Relaxation rate of a birth–death process with self-repressed production

A count n = 0, 1, 2, … rises by one at rate b(n) = n + 20/(n + 2) (division + self-repressed production) and falls by one at rate d(n) = min(n, 2) + 6 max(n − 2, 0) (service + impatience). Bound the generator's gap Δ, with no cut-off on n.

Bounds are rounded outwards (lower ones down, upper ones up), and the constant B in Hardy's inequality is rounded up. Percentages come from the printed bounds.

For any observable f, the differences f(n+1) − f(n) decay under a tridiagonal matrix whose row n is −d(n), a(n) = b(n) + d(n+1), −b(n+1). Constants drop out, so its lowest level is Δ. A positive trial vector with successive ratios v(n) gives Chen's Barta-type bound Δ ≥ inf κ(n), κ = a(n) − d(n)/v(n−1) − b(n+1)v(n).
With v = 1, κ = (5n² + 25n + 50)/[(n + 2)(n + 3)] for n ≥ 2, and runs 10/3, 5/3, 6, 17/3, 115/21, 75/14, …. Its least value is at n = 1, so Δ ≥ 5/3.

From π(n+1)/π(n) = b(n)/d(n+1), the equilibrium π runs 0.0092, 0.092, 0.354, 0.310, 0.155, 0.057, 0.017, 0.0046, …, with median 3. Hardy's inequality gives Δ ≥ 1/(4B), where B is the largest product of a tail's probability and the resistance Σ1/(πb) between it and the median. From the unrounded π, the largest on each side are 0.1016 × 1.816 for n ≤ 1 and 0.2348 × 0.4613 for n ≥ 4. So Δ ≥ 1/(4 × 0.185) ≥ 1.35.

To force κ ≥ x, take p(n) = b(n+1)v(n) from the pivots p(n) = a(n) − x − b(n)d(n)/p(n−1):
n | b | d | a | p at x = 4.8, rounded down | at 5, up
0 | 10 | 0 | 11 | 6.2 | 6
1 | 23/3 | 1 | 29/3 | 3.63 | 3.39
2 | 7 | 2 | 15 | 6.34 | 5.88
3 | 7 | 8 | 21 | 7.36 | 6.48
4 | 22/3 | 14 | 82/3 | – | 6.49
5 | 55/7 | 20 | 237/7 | – | 4.65
6 | 8.5 | 26 | 40.5 | – | −12
As p(3) ≥ b(4), continue with v = 1. Then κ(4 + j) − 4.8 ≥ (j² + 13j + 142)/[5(j + 6)(j + 7)] ≥ 0, so Δ ≥ 4.8. The pivot −12 shows that a finite block has a level at or below 5, so Δ ≤ 5.

The same two tests, with x optimized:
pivots kept | tail v | Δ ≥ | Δ ≤ | width over the best upper bound | seconds
2 | 1 | 1.83 | 7.49 | 115% | 0.09
4 | 1 | 4.809 | 5.73 | 19% | 0.1
6 | 1 | 4.8955 | 5.07 | 3.6% | 0.09
7 | 1 | 4.8996 | 4.962 | 1.3% | 0.09
9 | 1 | 4.90084 | 4.9067 | 0.12% | 0.09
11 | 1 | 4.90090 | 4.90130 | 0.0082% | 0.1
13 | 1 | 4.90090 | 4.90093 | <0.001% | 0.09

So 4.90090 ≤ Δ ≤ 4.90093, a width of under 0.001% of the upper bound. Hardy reaches 28% of that bound, and v = 1 reaches 34%. The test function n has ⟨b⟩/Var n ≈ 7.23/1.41, about 1.05 times that bound (uncertified).